15 spin-polarized electrons in a two-dimensional parabolic dot

N = 15 spin-polarized electrons have H = Σ½(pᵢ² + rᵢ²) + ΣV(rᵢⱼ) on ℝ², in oscillator units, with V = 2/r for each of 105 pair distances r. The ratio of the oscillator length to the effective Bohr radius is thus 2. E is the ground-state energy.

Bounds are rounded outwards (lower ones down, upper ones up), and the constants in the tangent and Onsager bounds in the safe direction. Gaps come from the printed numbers.

Filling shells gives 1 × 1 + 2 × 2 + 3 × 3 + 4 × 4 + 5 × 5 = 55 for V = 0, of which 54 is internal. Keeping fractions x of the internal kinetic energy and y of the trap leaves 54√(xy).

Tangent: convexity in r² gives 1/r ≥ 3/(2 × 3.6) − r²/(2 × 3.6³). Over 105 pairs that uses 15 × 2/3.6³ ≤ 0.64301 of the trap, so E ≥ 1 + 54√0.35699 + 315/3.6, at least 120.76.

Pairs: give them 0.1 of the kinetic energy and 0.69 of the trap, as 0.2p²/15 + 0.69r²/30 + 2/r each. Its levels are certified to be at least 0.8845 in odd states. So E ≥ 1 + 54√(0.9 × 0.31) + 105 × 0.8845 ≥ 122.39. Giving them everything, as Hall and Post do, yields 115.93.

Onsager: centre a countercharge 15 on the centre of mass, ρ = 0, with surface density ∝ √(4.75² − ρ²). In the plane its potential is at least 11.25π(1 − ρ²/45.125)/4.75, and its self-energy is 67.5π/4.75. Spreading each electron on a sphere of radius 4.75/√45 costs at most √45/4.75. As field energy is positive, ΣV + 0.659556 × ½Σρᵢ² ≥ 2 × (66.9655 − 21.1839) up to rounding, so E ≥ 1 + 54√0.340444 + 91.5632, at least 124.07.

From above, take the closed-shell determinant at internal frequency Ω. By relative quanta q, with 1/r in units of √(πΩ/2):
q | pairs | ⟨1/r⟩ | product
1 | 165/4 | 1/2 | 20.6250
3 | 585/16 | 3/8 | 13.7109
5 | 165/8 | 5/16 | 6.4453
7 | 105/16 | 35/128 | 1.7944
The sum is 42.5756, so the energy is 1 + 27(Ω + 1/Ω) + 106.7212√Ω, and Ω = 0.52 gives E ≤ 143.93.

Relative to the shift 143.93 − 55, the gaps are 26% for the tangent, 24% for pairs and 22% for Onsager, so 124.07 ≤ E ≤ 143.93.

For other N:
N | free | tangent point | tangent bound | radius | Onsager | Ω | upper
7 | 18 | 2.9 | 33.81 | 4 | 31.43 | 0.6 | 38.65
14 | 50 | 3.55 | 107.87 | 4.7 | 109.88 | 0.53 | 128.13
16 | 61 | 3.65 | 134.71 | 4.85 | 139.46 | 0.51 | 161.16
30 | 156 | 4.4 | 381.86 | 5.75 | 423.04 | 0.46 | 471.11